Moment hierarchy for the spin-1/2 Heisenberg model on the doubled body-centred cubic lattice, J = (1, 1)

Spins 1/2 sit on the infinite doubled body-centred cubic lattice (two copies, or layers, joined site by site). Its 3D cell has two sites (A1, A2), and A1(1,0,0) is A1 shifted by (1,0,0) cells. Each cell's nine bonds form two symmetry classes:
class 1, J₁ = 1: A1–A1(1,0,0), A1–A1(0,1,0), A1–A1(0,0,1), A1–A1(1,1,1), A2–A2(1,0,0), A2–A2(0,1,0), A2–A2(0,0,1), A2–A2(1,1,1) (in a layer, making separate nets)
class 2, J₂ = 1: A1–A2 (rungs, making dimers)
H = Σ J Sᵢ·Sⱼ counts each bond once, with ħ = 1. Bound the ground-state energy per site, e.

Bounds and proved ranges are rounded outwards (lower ends down, upper ends up), and a tiny safety margin can shift even round values. Gaps and percentages come from the printed numbers.

Let c₁, c₂ be the means of ⟨S·S⟩ over each class. Then e = 4c₁ + 0.5 c₂. Squares give a first bound. Their four-spin terms cancel by S×S = iS, and an unbonded pair is given its extreme S·S.
Let S be A1's spin, and L₁ the sum over A1(1,0,0), A1(−1,0,0), A1(0,1,0), A1(0,−1,0), A1(0,0,1), A1(0,0,−1), A1(1,1,1), A1(−1,−1,−1) and L₂ the spin of A2. For U = −5.5 S − 0.5 L₁ − 0.5 L₂ + iS×(L₁ + L₂) and V = 2.8 + S·(L₁ + L₂),
  0 ≤ U†·U + V² = 30.5275 + 20.1 S·L₁ + 20.1 S·L₂ + L₁² + 2L₁·L₂ + L₂².
On average S·L₁ = 8c₁, S·L₂ = c₂, L₁² ≤ 20, L₁·L₂ ≤ 2 and L₂² = 0.75, so 160.8 c₁ + 20.1 c₂ ≥ −55.2775.
Multiplying by 0.02488 gives e ≥ −1.37531 + R, with the remainder R = −0.00071 c₁ − 0.00009 c₂ (rounded away from zero). Since c₁ ≤ 1/4 and c₂ ≤ 1/4, R ≥ −0.0002. So e ≥ −1.3756.

Any state bounds e from above. These repeat a unit along the given cell vectors, perhaps with commuting or disjoint gates on top, so that interval arithmetic can evaluate them on the infinite lattice.
optimized unit | repeated by | e ≤
four unentangled spins | (1,1,0) (1,0,1) (0,1,1) | −1.125 + 10⁻⁶
four spins with 18 commuting gates exp(−iθSᶻSᶻ), one a bond, in local axes | (1,1,0) (1,0,1) (0,1,1) | −1.2566
one 16-site cluster | (2,2,2) (1,0,−1) (0,2,0) | −1.1918
one 16-site cluster joined by four 4-site gates | (2,2,2) (1,0,−1) (0,2,0) | −1.2237

The matrix ⟨P†Q⟩ over any list of operators is positive semidefinite in every state. A ground state averaged over symmetries keeps its energy, so entries can be equated under translations and 96 point operations, and many vanish or coincide by spin symmetries and time reversal. Optimizing over the remaining entries, or moments, is a semidefinite program, whose dual certificate is verified in interval arithmetic. The list is centred on A1, with 1 included, and reach is the sum of an operator's sites' distances from the centre, in bonds. For example, with A1, A1(1,0,0), A2 as sites 0 to 2, the matrix's real part, summed over components, includes
P \ Q | S₀ | S₁ | S₂ | iS₀×S₁ | iS₀×S₂
S₀ | 3/4 | c₁ | c₂ | −c₁ | −c₂
S₁ | c₁ | 3/4 | ⟨S₁·S₂⟩ | c₁ | 0
S₂ | c₂ | ⟨S₁·S₂⟩ | 3/4 | 0 | c₂
iS₀×S₁ | −c₁ | c₁ | 0 | 3/8 − (1/2)c₁ | (1/2)⟨S₁·S₂⟩
iS₀×S₂ | −c₂ | 0 | c₂ | (1/2)⟨S₁·S₂⟩ | 3/8 − (1/2)c₂

rung | operators added (how many) | moments | e ≥ | relative gap to −1.2566 | uncertified c₁, c₂ | seconds
1 | Sᵢ to reach 1 (10) | 6 | −3.3751 | 169% | −0.750, −0.750 | <0.1
2 | Sᵢ to reach 2 (44) | 21 | −3.3751 | 169% | −0.750, −0.750 | <0.1
3 | Sᵢ·Sⱼ on bonds to reach 3 (81) | 75 | −2.0776 | 65% | −0.462, −0.462 | 0.1
4 | Sᵢ×Sⱼ on bonds to reach 1 (9) | 75 | −1.3919 | 11% | −0.309, −0.309 | 0.1
5 | rank-2 SᵢSⱼ on bonds to reach 3 (81) | 178 | −1.3919 | 11% | −0.309, −0.309 | 0.3
6 | products of spins two steps apart to reach 2 (210) | 540 | −1.3235 | 5.3% | −0.294, −0.292 | 1
7 | three-spin products to reach 2 (144) | 540 | −1.3235 | 5.3% | −0.294, −0.292 | 3
8 | Sᵢ·Sⱼ on bonds to reach 5 (315); Sᵢ×Sⱼ on bonds to reach 3 (81); rank-2 SᵢSⱼ on bonds to reach 5 (315); three-spin products to reach 3 (432) | 1628 | −1.3009 | 3.5% | −0.289, −0.286 | 37
Rank 2 is the symmetric traceless part of the tensor product, and pairs two steps apart get all three products. Three-spin products live on connected triples, as Sᵢ(Sⱼ·Sₖ) and Sᵢ·(Sⱼ×Sₖ). The levels of a nine-arm star require 8c₁ + c₂ ≥ −2.75, but rungs 1, 2, 3, 4 and 5 have −6.750, −6.750, −4.158, −2.781 and −2.781. Rung 6 has −2.644.

Starting from rung 7's −1.3235, each group of operators is either dropped or extended by one shell, and the extensions' gains were used to choose rung 8:
operators | e ≥ if dropped | next reach (how many) | moments | e ≥ if extended
Sᵢ | −1.3235 | 3 (126) | 684 | −1.3023
Sᵢ·Sⱼ on bonds | −1.3235 | 5 (315) | 908 | −1.3234
Sᵢ×Sⱼ on bonds | −1.3235 | 3 (81) | 540 | −1.3040
rank-2 SᵢSⱼ on bonds | −1.3235 | 5 (315) | 1628 | −1.3235
products of spins two steps apart | −1.3751 | not run | – | –
three-spin products | −1.3235 | 3 (432) | 540 | −1.3049
Dropping products of spins two steps apart costs most, 0.0516 or 77% of that rung's gap. Of the extensions that were run, that of Sᵢ gains most, 0.0212 or 32% of that rung's gap. Adding Sᵢ·Sⱼ on bonds gained 1.2975 at first, but none of that is lost by dropping them now.

Rung 8 raises the −1.3756 worked out above to −1.3009, with a separate certificate that isn't printed. So −1.3009 ≤ e ≤ −1.2566, which is 0.1316 to 0.1759 below the unentangled state's −1.125. Quantum Monte Carlo on 1024 sites at temperature 1/40 gives an uncertified −1.2722 ± 0.0002, 65% of the way from the lower bound to the upper. Minimizing and maximizing a mean under rung 7 and e ≤ −1.2566 bounds it too.
symmetry-averaged mean | rung 8, uncertified | best trial state | proved range
c₁ | −0.289 | −0.279 | −0.301 to −0.259
c₂ | −0.286 | −0.279 | −0.437 to −0.106
S·S on A1–A1(1,1,0) (2 steps) | 0.233 | not run | ≥ 0.172
S·S on A1–A2(1,0,0) (2 steps) | 0.226 | not run | ≥ 0.083
S·S on A1–A2(1,1,0) (3 steps) | −0.228 | not run | −0.324 to −0.003
S·S on A1–A1(2,1,0) (3 steps) | −0.228 | not run | −0.285 to −0.097

At other values of J₂, rung 7 and a state with commuting gates, its repeating unit and angles chosen afresh for each row, give these bounds, beside the rung's uncertified means:
J₂ | e ≥ | e ≤ | relative gap | c₁ | c₂ | S·S on A1–A1(1,1,0)
0.25 | −1.2262 | −1.1606 | 5.7% | −0.30 | −0.22 | 0.24
0.5 | −1.2557 | −1.1907 | 5.5% | −0.30 | −0.25 | 0.24
0.75 | −1.2883 | −1.2227 | 5.4% | −0.30 | −0.27 | 0.24
1.25 | −1.3614 | −1.2925 | 5.3% | −0.29 | −0.31 | 0.24
1.5 | −1.4016 | −1.3303 | 5.4% | −0.29 | −0.33 | 0.23
2 | −1.4894 | −1.4118 | 5.5% | −0.28 | −0.37 | 0.23